The best shape of cluster for the extended Hubbard model on the maple-leaf lattice at n = 1/2

Spin-½ electrons move on an infinite two-dimensional lattice with sites A, B, C, D, E and F in each cell. Each cell's bonds, with the far end's cell offset in brackets, are of three types:
  α: A–B, A–F, B–C, C–D, D–E, E–F
  β: A–D(1,0), B–E(0,1), F–C(1,−1)
  γ: A–E(1,0), B–D(1,0), B–F(0,1), C–E(0,1), A–C(1,−1), F–D(1,−1)
Each site has five bonds.

  H = Σ_bonds [−t T_ij + V n_i n_j] + Σ_sites U d_i,

with T_ij = Σ_σ (c†_iσ c_jσ + h.c.), n_i = n_i↑ + n_i↓ and d_i = n_i↑ n_i↓. Here t = 1, V = 1.5 and U = 6. There are n = 1/2 electrons per site, or 3 per cell, and e is the ground-state energy per site.

Which of these clusters of six sites gives the highest lower bound on e? Sites are named by position, so B10 is site B of cell (1,0).
  (a) A00 B00 A01 F01 C11 D11
  (b) A00 A01 B01 F01 E02 D10
  (c) A00 B00 C00 D00 C10 D10
  (d) A01 B01 C01 F01 F02 C10
  (e) A00 B00 C00 A01 F01 C10
  (f) A01 B01 C01 C10 D11 E11
  (g) A00 B00 C00 E01 F01 D10
  (h) A01 B01 F02 C10 D11 E11
  (i) A00 B00 E01 F01 C10 D10

Bounds are rounded outwards (lower ones down, upper ones up). Gaps come from the printed numbers.

Averaging a ground state over the lattice's symmetries keeps its energy and gives equivalent terms equal means. All sites are equivalent. So if a cluster operator h has the same total coefficient, for each type of term, as one cell of H − μ Σ n_i, then 6e − 3μ = ⟨h⟩, which is at least the lowest level λ of h over all sectors of particle number and Sᶻ. Each bound has its own best μ, and a cluster's means refer to a mixture of the lowest states of h with the right density. A cell has six α bonds, three β bonds and six γ bonds, so with the sites numbered as listed, equal weights are:
cluster | bonds | shape | weight of a bond (α, β, γ) | of a site
(a) | α 12 34 56, β 36, γ 24 | path | 2, 3, 6 | 1
(b) | α 23 24, β 16 35, γ 46 | path | 3, 3/2, 6 | 1
(c) | α 12 23 34 56, β 16, γ 26 | triangle, three dangling sites | 3/2, 3, 6 | 1
(d) | α 12 14 23, β 46, γ 16 25 | triangle, three dangling sites | 2, 3, 3 | 1
(e) | α 12 23 45, β 56, γ 25 46 | triangle, three dangling sites | 2, 3, 3 | 1
(f) | α 12 23 56, β 15, γ 14 16 25 46 | three triangles, one dangling site | 2, 3, 3/2 | 1
(g) | α 12 23 45, β 16 24, γ 25 26 34 56 | four triangles | 2, 3/2, 3/2 | 1
(h) | α 12 56, β 15, γ 14 16 23 25 35 46 | four triangles | 3, 3, 1 | 1
(i) | α 12 34 56, β 16 23 45, γ 24 26 46 | four triangles | 2, 1, 2 | 1

Upper bounds come from trial states. Uncorrelated sites, filled at random so as to minimize just the on-site terms, have energy 0.9375. A Hartree–Fock state with no appreciable local spins and about equal densities on all sites gives e ≤ −0.5797. Separate strips holding 13/15 of the bonds, in matrix-product states of bond dimension 120, give e ≤ −0.5514. A gap is the distance from a lower bound to −0.5797, relative to the energy 0.9375 + 0.5797 = 1.5172 gained over the uncorrelated sites.

Each bound is at its best μ. N lists the particle numbers in one optimal mixture, with uncertified probabilities.
cluster | equal weights | optimized weights | gap | N | seconds
(a) | −1.7720 | −1.6273 | 69% | 2 (0.03), 3 (0.94), 4 (0.03) | 0.6
(b) | −1.7371 | −1.6109 | 68% | 2 (0.044), 3 (0.911), 4 (0.045) | 0.5
(c) | −1.7821 | −1.4482 | 57% | 2 (0.157), 3 (0.686), 4 (0.157) | 0.7
(d) | −1.6055 | −1.4617 | 58% | 3 | 0.6
(e) | −1.5428 | −1.3592 | 51% | 3 | 0.5
(f) | −1.4499 | −1.2233 | 42% | 2 (0.094), 3 (0.813), 4 (0.093) | 0.8
(g) | −1.2107 | −1.0095 | 28% | 2 (0.33), 3 (0.34), 4 (0.33) | 0.8
(h) | −1.3433 | −1.1412 | 37% | 2 (0.13), 3 (0.74), 4 (0.13) | 0.4
(i) | −1.1963 | −1.1227 | 36% | 3 | 0.3

Cluster (g) is best after optimization, while with equal weights (i) is best. Here a cluster with more bonds always gives the better optimized bound. Reweighting helps (c) most, by 0.3339.

The weights of (a), at μ = 0.23, round to
  h = −1.53 T_12 − 3.46 T_34 − 1.01 T_56 − 3 T_36 − 6 T_24 + 0.63 d_1 + 8.94 d_2 + 9.42 d_3 + 13.37 d_4 − 0.47 d_5 + 4.11 d_6 + 2.88 n_1 n_2 + 5.86 n_3 n_4 + 0.26 n_5 n_6 + 4.5 n_3 n_6 + 9 n_2 n_4 − 0.59 n_1 + 0.03 n_2 − 1.18 n_3 − 0.39 n_4 + 0.49 n_5 + 0.26 n_6.
With 0, 1, 2, … electrons the lowest levels are about 0.00, −7.60, −10.457, −10.454, −10.451, −9.66, −8.47, −3.90, 3.86, 20.49, 42.05, 77.13, 123.24. The proved minimum gives e ≥ [−10.4567 + 0.23 × 3]/6 ≥ −1.6278. A separate certificate, not shown, has less rounded coefficients, and its own minimum over all particle numbers gives −1.6273.

The weights of (i), at μ = 2.48, round to
  h = −6(T_12 + T_34 + T_56)/3 − 3(T_16 + T_23 + T_45)/3 − 6(T_24 + T_26 + T_46)/3 + 3.67(d_1 + d_3 + d_5)/3 + 32.33(d_2 + d_4 + d_6)/3 + 9(n_1 n_2 + n_3 n_4 + n_5 n_6)/3 + 4.5(n_1 n_6 + n_2 n_3 + n_4 n_5)/3 + 9(n_2 n_4 + n_2 n_6 + n_4 n_6)/3 − 3.86(n_1 + n_3 + n_5)/3 − 11.02(n_2 + n_4 + n_6)/3.
The levels are about 0.00, −8.86, −14.140, −14.176, −13.86, −13.00, −12.11, −6.06, 2.25, 17.65, 38.73, 66.00, 96.24. The proved minimum gives e ≥ [−14.1758 + 2.48 × 3]/6 ≥ −1.1227.

For (g), at μ = 3.12, h is the sum over rows of the coefficient times the average of the operators.
operators | equal share | mean at equal shares (uncertified) | optimized coefficient, rounded
T_ij on α bonds, total −6:
  T_12 | 1/3 | 0.61 | −2.75
  T_23 | 1/3 | 0.65 | −2.84
  T_45 | 1/3 | 0.82 | −0.41
T_ij on β bonds, total −3:
  T_16 | 1/2 | 1.03 | −0.23
  T_24 | 1/2 | 0.72 | −2.77
T_ij on γ bonds, total −6:
  T_25 | 1/4 | 0.76 | −2.43
  T_26 | 1/4 | 0.66 | −2.72
  T_34 | 1/4 | 1.03 | −0.22
  T_56 | 1/4 | 0.59 | −0.63
d_i, total 36:
  d_1 | 1/6 | 0.02 | 2.09
  d_2 | 1/6 | 0.03 | 21.41
  d_3 | 1/6 | 0.02 | 1.73
  d_4 | 1/6 | 0.05 | 3.17
  d_5 | 1/6 | 0.02 | 4.15
  d_6 | 1/6 | 0.03 | 3.45
n_i n_j on α bonds, total 9:
  n_1 n_2 | 1/3 | 0.17 | 3.88
  n_2 n_3 | 1/3 | 0.14 | 3.49
  n_4 n_5 | 1/3 | 0.11 | 1.63
n_i n_j on β bonds, total 4.5:
  n_1 n_6 | 1/2 | 0.12 | 0.88
  n_2 n_4 | 1/2 | 0.16 | 3.62
n_i n_j on γ bonds, total 9:
  n_2 n_5 | 1/4 | 0.09 | 3.66
  n_2 n_6 | 1/4 | 0.15 | 4.14
  n_3 n_4 | 1/4 | 0.15 | 0.4
  n_5 n_6 | 1/4 | 0.13 | 0.8
n_i, total −18.72:
  n_1 | 1/6 | 0.61 | −2.25
  n_2 | 1/6 | 0.39 | −5.35
  n_3 | 1/6 | 0.56 | −1.68
  n_4 | 1/6 | 0.54 | −2.93
  n_5 | 1/6 | 0.42 | −3.5
  n_6 | 1/6 | 0.48 | −3.01
The levels are about 0.00, −10.47, −15.413, −15.420, −15.418, −15.09, −14.04, −12.67, −9.93, −6.05, 0.03, 34.10, 88.56. The proved minimum gives e ≥ [−15.4196 + 3.12 × 3]/6 ≥ −1.0100. A separate certificate with less rounded coefficients gives −1.0095. Equal weights let ⟨T_34⟩ exceed ⟨T_56⟩ by 0.44, and the optimum brings both to about 0.78.

The gap 0.4298 of (g) splits among the terms of H by the difference of their uncertified means:
term | coefficient per site | mean in the bound | in the best trial state | part of the gap
T_ij on α bonds | −1 | 0.68601 | 0.52984 | 0.156
T_ij on β bonds | −0.5 | 0.76787 | 0.71984 | 0.024
d_i | 6 | 0.03493 | 0.06250 | 0.165
n_i n_j on α bonds | 1.5 | 0.16453 | 0.21491 | 0.076
Three smaller terms, not listed, make up 0.009.

Two shapes can share H, each adding its own λ. Pairing (g) with (a), (b), (c), (d), (e), (f), (h) or (i) gains nothing at this precision.

Result: −1.0095 ≤ e ≤ −0.5797, a gap of 28%. The lower bound comes from the separate certificate for cluster (g).

With U and V set to zero, the optimized bounds become (a) −2.3383, (b) −2.3382, (c) −2.2799, (d) −2.2698, (e) −2.1935, (f) −2.1034, (g) −1.9303, (h) −2.0166 and (i) −1.9934, so the lead is unchanged.